The three lowest ¹D° levels of He, with the nucleus screened at κ = 0.002

Two electrons move in continuous space around a fixed nucleus of charge 2. In atomic units,
H = p₁²/2 + p₂²/2 − 2exp(−0.002r₁)/r₁ − 2exp(−0.002r₂)/r₂ + 1/r₁₂.
The ¹D° sector has L = 2, odd parity and symmetry in the positions of 1 and 2. It has no s orbitals, so its continuum starts at E∞, the screened 2p energy of He⁺. Enclose its lowest levels E₁ ≤ E₂ ≤ E₃, relative to the binding energies Bₖ = E∞ − Eₖ, taking the bound on E₄ from a homotopy.

Bounds and the final ranges are rounded outwards (lower ends down, upper ends up), but Ritz values along the path to the nearest. Gaps, shortfalls and margins come from the printed numbers, unless stated otherwise.

The start. Dropping 1/r₁₂ leaves H(0), two electrons in −2exp(−0.002r)/r. Counting nodes in interval arithmetic gives −0.4960099802 ≤ E∞ ≤ −0.4960099800. Every other orbital with l ≥ 1 lies above −0.22, and twice that exceeds E∞, so below E∞ one electron stays in 2p. Screening raises a level by between 0 and 0.004:
orbital | Coulomb | screened ≥ | Coulomb + 0.004
3d | −0.22222 | −0.21825 | −0.21822
4d | −0.12500 | −0.12105 | −0.12100
5d | −0.08000 | −0.07607 | −0.07600
6d | −0.05556 | −0.05166 | −0.05156
7d | −0.04082 | −0.03696 | −0.03682
8d | −0.03125 | −0.02743 | −0.02725
9d | −0.02469 | −0.02092 | −0.02069
10d | −0.02000 | −0.01628 | −0.01600
11d | −0.01653 | −0.01287 | −0.01253
12d | −0.01389 | −0.01029 | −0.00989
13d | −0.01183 | −0.00830 | −0.00783
Adding E∞, the lowest ¹D° levels of H(0) are at least −0.71426 (2p3d), −0.61706 (2p4d), −0.57208 (2p5d), −0.54767 (2p6d), −0.53297 (2p7d), −0.52344 (2p8d), −0.51693 (2p9d), −0.51229 (2p10d), −0.50888 (2p11d), −0.50630 (2p12d) and −0.50431 (2p13d).

The homotopy. H(t) = H(0) + t/r₁₂ increases with t, so a lower bound on a level holds for all later t. Each step picks a t at which level j is still under the known bound ρ on level j + 1, and bounds level j by Temple's inequality, Eⱼ ≥ ⟨H⟩ − σ²/(ρ − ⟨H⟩), for a function of 183 terms with variance σ². It starts from H(0)'s level 11, and rounds each bound down:
t | known | ⟨H(t)⟩ | σ² | new
0.15 | E₁₁ ≥ −0.50431 | −0.504375 | 4.69e-10 | E₁₀ ≥ −0.50439
0.3 | E₁₀ ≥ −0.50439 | −0.504468 | 1.58e-9 | E₉ ≥ −0.50449
0.45 | E₉ ≥ −0.50449 | −0.504591 | 3.08e-9 | E₈ ≥ −0.50463
0.6 | E₈ ≥ −0.50463 | −0.504752 | 4.89e-9 | E₇ ≥ −0.5048
0.755 | E₇ ≥ −0.5048 | −0.504867 | 6.98e-9 | E₆ ≥ −0.50498
0.905 | E₆ ≥ −0.50498 | −0.505132 | 9.19e-9 | E₅ ≥ −0.5052
1 | E₅ ≥ −0.5052 | −0.507028 | 1.25e-8 | E₄ ≥ −0.50704
So the index falls from 11 to 4, and that level's Ritz value at t = 1 is −0.50703.

The lowest Ritz values along the path, in the homotopy's space of 183 terms:
t | E₁ | E₂ | E₃ | E₄ | E₅
0 | −0.71425 | −0.61705 | −0.57208 | −0.54767 | −0.53296
0.25 | −0.66918 | −0.59039 | −0.55462 | −0.53538 | −0.52386
0.5 | −0.62743 | −0.56634 | −0.53904 | −0.52448 | −0.51583
0.75 | −0.58942 | −0.54502 | −0.52539 | −0.51501 | −0.50888
1 | −0.55585 | −0.52666 | −0.51379 | −0.50703 | −0.50306

Temple and Lehmann. Take the bound on E₄ as ρ = −0.50704. No level lies between E₃ and ρ, so (H − E₃)(H + 0.50704) ≥ 0. Any ψ with ⟨H⟩ < −0.50704 and variance σ² then gives E₃ ≥ ⟨H⟩ − σ²/(−0.50704 − ⟨H⟩). Temple's bound uses the third Rayleigh–Ritz function, and Lehmann's the function that maximizes the right-hand side, among
ψ = [Aw₂P(Ω) + Aw₁P(Ω − 2)] exp(−r₁ − 0.15r₂) + Aw₂P(Ω − 2) exp(−1.5r₁ − 1.5r₂) + (1 ↔ 2),
where wⱼ = xⱼ + iyⱼ, A = w₁z₂ − z₁w₂, and each P(n) is any polynomial of degree n in r₁, r₂, r₁₂ (absent for n < 0). The table gives the Ritz upper bound, that function's variance, the two lower bounds, and the gap from Lehmann to Ritz.
Ω | terms | Ritz | σ² | Temple | Lehmann | gap/B₃ | seconds
1 | 4 | −0.191 | 0.0243 | – | – | – | 0.03
2 | 12 | −0.5101 | 5.77e-5 | −0.529 | −0.5150 | 0.28 | 0.1
3 | 28 | −0.51203 | 1.74e-4 | −0.547 | −0.5143 | 0.13 | 0.2
4 | 55 | −0.51310 | 2.50e-4 | −0.555 | −0.51385 | 0.042 | 0.3
5 | 96 | −0.51360 | 1.46e-4 | −0.536 | −0.51383 | 0.013 | 0.8
6 | 154 | −0.513756 | 4.60e-5 | −0.5207 | −0.513818 | 0.0035 | 2
Up to Ω = 1 the Ritz value exceeds −0.50704, so no lower bound is given. Interval arithmetic certifies −0.513818 ≤ E₃ ≤ −0.513756, and the upper bound gives the scale B₃ ≈ 0.01775.

A certificate of 10 terms:
ψ = (1 + 0.0183r₁₂ − 0.0127r₂² + 0.00187r₁r₂ − 0.00178r₂r₁₂ − 0.00187r₁r₁₂ + 0.00043r₂³ − 0.0000871r₁r₂² + 0.0000383r₂²r₁₂ + 0.0000869r₁r₂r₁₂) Aw₂ exp(−r₁ − 0.15r₂) + (1 ↔ 2)
has ⟨H⟩ ≈ −0.509416 and σ² ≈ 1.151e-5. Subtracting 1.151e-5/0.002376 gives E₃ ≥ −0.51427, which is 0.029 B₃ short of the upper bound. Refitting without each term in turn, with unrounded coefficients, multiplies the shortfall by 2.7, 1.1, 6.4, 1.0, 1.1, 1.0, 9.9, 1.0, 1.1, 1.0.

What mattered for E₃. With the space at Ω = 5 restricted in one way at a time, the unrounded bounds lie this far from the unrounded Ritz value at Ω = 6, in units of B₃:
restriction | terms | Ritz above | Lehmann below
full space | 96 | 0.0083 | 0.0039
without exp(−1.5r₁ − 1.5r₂) | 76 | 0.024 | 0.0046
no r₁₂ in P | 41 | 0.014 | 0.013
even powers of r₁₂ in P | 60 | 0.010 | 0.0064
P linear in r₁₂ | 68 | 0.0084 | 0.0039
P quadratic in r₁₂ | 84 | 0.0083 | 0.0039
only the factor Aw₂ | 76 | 0.010 | 0.0039

Level 2. The lower bound on E₃, rounded down, now serves as ρ = −0.5139, with
ψ = [Aw₂P(Ω) + Aw₁P(Ω − 2)] exp(−r₁ − 0.42r₂) + Aw₂P(Ω − 2) exp(−1.5r₁ − 1.5r₂) + (1 ↔ 2).
Ω | terms | Ritz | σ² | Temple | Lehmann | gap/B₂ | seconds
1 | 4 | −0.510 | 0.00185 | – | – | – | 0.05
2 | 12 | −0.523 | 5.46e-4 | −0.583 | −0.548 | 0.82 | 0.1
3 | 28 | −0.5260 | 1.42e-4 | −0.538 | −0.5276 | 0.052 | 0.2
4 | 55 | −0.52657 | 3.42e-5 | −0.5293 | −0.52676 | 0.0062 | 0.3
5 | 96 | −0.526650 | 5.52e-6 | −0.52709 | −0.526668 | 5.9e-4 | 0.8
6 | 154 | −0.5266593 | 6.66e-7 | −0.526712 | −0.5266610 | 5.5e-5 | 2
Up to Ω = 1 the Ritz value exceeds −0.5139, so no lower bound is given. So −0.5266610 ≤ E₂ ≤ −0.5266593, and the upper bound gives the scale B₂ ≈ 0.03065.

A certificate of 9 terms:
ψ = (1 − 0.24r₂ + 0.073r₁₂ + 0.033r₂² − 0.0027r₁r₂ − 0.0075r₂r₁₂ + 0.0031r₁r₁₂ − 0.0019r₂³ − 0.000039r₁r₂r₁₂) Aw₂ exp(−r₁ − 0.42r₂) + (1 ↔ 2)
has ⟨H⟩ ≈ −0.52578 and σ² ≈ 6.00e-5. Subtracting 6.00e-5/0.01188 gives E₂ ≥ −0.5309, which is 0.14 B₂ short of the upper bound. Refitted without each term in turn, the shortfall grows by factors of 4.3, 3.4, 3.2, 3.6, 1.1, 3.1, 1.2, 6.2, 1.0.

Where the slack in E₂ is. By quadrature, each range of the larger distance holds these shares of the Ritz function's probability and variance:
max(r₁, r₂) | probability at Ω = 5 | σ² at Ω = 2 | σ² at Ω = 5
below 1 | < 0.1% | 5.9% | 35.5%
1 to 4 | 2.3% | 56.1% | 35.3%
4 to 20 | 53.6% | 31.7% | 21.8%
20 to 50 | 44.1% | 6.3% | 7.4%
above 50 | < 0.1% | < 0.1% | < 0.1%

Level 1. The lower bound on E₂, rounded down, now serves as ρ = −0.5267, with
ψ = [Aw₂P(Ω) + Aw₁P(Ω − 2)] exp(−r₁ − 0.56r₂) + Aw₂P(Ω − 2) exp(−1.5r₁ − 1.5r₂) + (1 ↔ 2).
Ω | terms | Ritz | σ² | Temple | Lehmann | gap/B₁ | seconds
0 | 1 | −0.544 | 0.00261 | −0.70 | −0.70 | 2.6 | 0.02
1 | 4 | −0.553 | 4.53e-4 | −0.571 | −0.566 | 0.22 | 0.03
2 | 12 | −0.55562 | 7.69e-5 | −0.5583 | −0.55616 | 0.0090 | 0.1
3 | 28 | −0.555824 | 1.16e-5 | −0.55623 | −0.555879 | 9.2e-4 | 0.2
4 | 55 | −0.5558439 | 1.12e-6 | −0.555883 | −0.5558489 | 8.4e-5 | 0.3
5 | 96 | −0.55584524 | 9.38e-8 | −0.5558485 | −0.55584576 | 8.7e-6 | 0.9
6 | 154 | −0.555845320 | 6.00e-9 | −0.55584553 | −0.555845357 | 6.2e-7 | 2
At Ω = 2, by the unrounded values, Lehmann gives up about 3.1e-4 in ⟨H⟩ to cut σ² from 7.69e-5 to 2.41e-5. So −0.555845357 ≤ E₁ ≤ −0.555845320, and the upper bound gives the scale B₁ ≈ 0.05984.

A certificate of 8 terms:
ψ = (1 + 0.11r₁₂ + 0.0075r₂² − 0.02r₁r₂ + 0.02r₁r₁₂ − 0.0031r₁₂² + 0.0013r₂³) Aw₂ exp(−r₁ − 0.56r₂) + (−0.079) Aw₁ exp(−r₁ − 0.56r₂) + (1 ↔ 2)
has ⟨H⟩ ≈ −0.555663 and σ² ≈ 1.21e-5. Subtracting 1.21e-5/0.028963 gives E₁ ≥ −0.55609, which is 0.0041 B₁ short of the upper bound. Refitted without each term in turn, the shortfall grows by factors of 64, 14, 1.7, 9.8, 10, 2.8, 3.0, 3.1.

Uncertified moments of three trial functions for E₁, where a cusp is the mean logarithmic slope of ψ/A at contact:
function | Ritz, Ω = 2 | Lehmann, Ω = 2 | Ritz, Ω = 6
⟨r₁⟩ = ⟨r₂⟩ | 5.503 | 5.269 | 5.646
⟨r₁₂⟩ | 9.065 | 8.631 | 9.340
⟨1/r₁₂⟩ | 0.1263 | 0.1319 | 0.1240
cusp in r₁ (Kato's value: −1) | −1.003 | −1.001 | −1.000

What the starting level buys:
start at t = 0 | steps in t | E₄ ≥ | margin over E₃'s upper bound, in B₃
E₄ ≥ −0.54767 | none | −0.54767 | too low
E₅ ≥ −0.53297 | 0.3 | −0.53318 | too low
E₆ ≥ −0.52344 | 0.26, 0.52 | −0.52388 | too low
E₇ ≥ −0.51693 | 0.23, 0.455, 0.68 | −0.51759 | too low
E₈ ≥ −0.51229 | 0.205, 0.405, 0.61, 0.81 | −0.51306 | 0.039
E₉ ≥ −0.50888 | 0.185, 0.365, 0.545, 0.73, 0.91 | −0.5098 | 0.22
E₁₀ ≥ −0.5063 | 0.165, 0.33, 0.495, 0.66, 0.825, 0.995 | −0.5073 | 0.36
E₁₁ ≥ −0.50431 | 0.15, 0.3, 0.45, 0.6, 0.755, 0.905, 1 | −0.50704 | 0.38

What follows. One unit of energy is about 27.211 eV, and the approximate values come from the lower ends. The last 2 columns show how far each lower bound falls short of the best upper one, divided by that level's scale.
k | Bₖ | ≈ Bₖ in eV | H(0) | Lehmann
1 | 0.059835339 to 0.059835377 | 1.63 | 2.6 | 6.2e-7
2 | 0.0306493 to 0.0306511 | 0.834 | 2.9 | 5.5e-5
3 | 0.017746 to 0.017809 | 0.483 | 3.3 | 0.0035
The fourth ¹D° level is bound by at most 0.012.